Eight spin-½ electrons on Haldane's sphere at 2l = 12 with gate-screened repulsion, total spin 3

N = 8 spin-½ electrons share the 13 orbitals of one Landau level on a sphere, a finite shell with l = 6. That is the value 2l = 2 N − 4 of the Haldane–Rezayi ν = 1/2 state. With n_m the number of pairs of angular momentum 2l − m (spin triplets for odd m, singlets otherwise), and Haldane's pseudopotentials V_m as coefficients,
H = 0.5624 n₀ + 0.1571 n₁ + 0.0824 n₂ + 0.0538 n₃ + 0.0396 n₄ + 0.0314 n₅ + 0.0263 n₆ + 0.0229 n₇ + 0.0206 n₈ + 0.019 n₉ + 0.0179 n₁₀ + 0.0173 n₁₁ + 0.0169 n₁₂.
These are the rounded values for 1/r − 1/√(r² + 4) (in units of e²/εℓ) in the n = 0 Landau level, with r the chord in magnetic lengths ℓ and radius √6. There is no neutralizing background. Bound the lowest energy E with total spin S = 3.

Bounds are rounded outwards (lower ones down, upper ones up), and the certificate's constant down. Gaps come from the printed numbers.

The 13 numbers n_m ≥ 0 sum to 28, of which S(S + 1)/2 + 3N(N − 2)/8 = 24 are triplets. Spread evenly over the pair states they give 2.457, the mean energy of all 21,021 states with S = S_z = 3. The best S = 3 vector in 1,088 occupation states (60 ms) gives E ≤ 1.674. Gaps to the upper bound are given as shares of the 0.783 gained below that mean.

Minimizing ⟨H⟩ over mean n_m, under conditions that every state obeys, bounds E from below. The rank-k density multipole has the square G_k = 8 + 2 Σ R_k(m) n_m ≥ 0, where the 6j symbol in R_k(m) = 13(−1)^m{6 6 12−m; 6 6 k} makes it a polynomial in x = (12 − m)(13 − m)/84 − 1: R₁ = x, R₂ = (84 x² + x − 28)/55. The spin density gives G′_k = 24 + 2 (Σ_triplet − 3 Σ_singlet) R_k n_m ≥ 0.
With G₁ alone, the minimum 1.164 has n₃ = 192/17, n₄ = 4 and n₅ = 216/17, where R₁ ≈ 0.071, −0.143, −0.333 and G₁ = 0.
With G₁ and G₂ alone, the minimum 1.376 has n₂ = 128/33, n₃ = 578/33, n₁₁ = 214/33 and n₁₂ = 4/33, where R₂ ≈ −0.357, −0.500, 0.929, 1.000 and G₁ = G₂ = 0.
With G₁, …, G₃ alone, the minimum 1.523 has n₁ ≈ 2.17, n₂ = 4, n₃ ≈ 12.05, n₇ ≈ 4.92 and n₉ ≈ 4.87, where R₃ ≈ −0.393, −0.429, −0.143, 0.325, −0.269 and G₁ = G₂ = G₃ = 0.
Each row gives the bound, and the multipole that its minimum violates most (relative to its constant term), both from unrounded n_m.
conditions | E ≥ | gap | worst multipole | time
G_k, k ≤ 1 | 1.164 | 65% | G₂ = −16 | <1 ms
G_k, k ≤ 2 | 1.376 | 38% | G₃ = −12 | <1 ms
G_k, k ≤ 3 | 1.523 | 19% | all ≥ 0 | 1 ms
all G_k, G′_k | 1.523 | 19% | all ≥ 0 | 8 ms
Onsager's choice, subtracting the potential's own multipole expansion, gives 0.730 (gap 121%).

A rounded certificate for the full linear program subtracts
0.0675 G₁ + 0.0429 G₂ + 0.0141 G₃ + 0.0077 (triplets − 24)
from H, leaving the constant −0.81120 and pair energies ≥ 0.08333. So E ≥ 28·0.08333 − 0.81120 ≥ 1.522. The best trial state's excess of 0.152 over that sits, by unrounded values, in G₃ (41%), G₂ (26%), n₅ (12%), n₄ (6%), n₆ (4%) and n₈ (3%), with the other 8% in smaller terms. The unrounded certificate, which isn't printed, proves the stronger 1.523.

For cubic O, O†O + OO† has no three-body part, so it constrains the n_m too. Its positivity for O = a†a†a† (T1: 30 blocks up to 4×4, 40 ms) leaves the bound as it is. Adding O = a†a†a (T2: 36 blocks up to 13×13, 0.1 s) gives 1.601 (gap 9.3%). In all, 1.601 ≤ E ≤ 1.674, with the lower bound from the run with T2, whose own certificate isn't printed.

The mean n_m for m ≤ 9 at each optimum, and the structure factor from all the unrounded n_m (uncertified):
m | x | spread evenly | linear program | + T1, T2 | best trial
0 | 0.86 | 1.10 | 0 | 0.00 | 0.002
1 | 0.57 | 7.08 | 2.17 | 3.61 | 4.97
2 | 0.31 | 0.92 | 4.00 | 2.97 | 1.32
3 | 0.07 | 5.85 | 12.05 | 8.91 | 7.96
4 | −0.14 | 0.75 | 0 | 0.45 | 0.74
5 | −0.33 | 4.62 | 0 | 4.13 | 5.03
6 | −0.50 | 0.57 | 0 | 0.00 | 0.68
7 | −0.64 | 3.38 | 4.92 | 3.49 | 3.12
8 | −0.76 | 0.40 | 0 | 0.27 | 0.67
9 | −0.86 | 2.15 | 4.87 | 2.76 | 2.05
G_k/8 for k = 1, …, 12, linear program: 0, 0, 0, 1.15, 2.58, 0.46, 0.09, 0.18, 0.77, 1.00, 0.05, 0.41.
+ T1, T2: 0.00, 0.06, 0.27, 1.22, 1.34, 0.74, 0.50, 0.41, 0.51, 0.54, 0.49, 0.47.
Best trial: 0.01, 0.12, 0.55, 0.99, 0.86, 0.62, 0.49, 0.42, 0.45, 0.54, 0.61, 0.67.

The same conditions, spin by spin:
S | E ≥ | E ≤
0 | 1.575 | 1.657
1 | 1.579 | 1.649
2 | 1.587 | 1.663
3 | 1.601 | 1.674
4 | 1.641 | 1.678
No spin is excluded for the ground state. A Zeeman term −B S_z forces S = 4 when B > 0.077.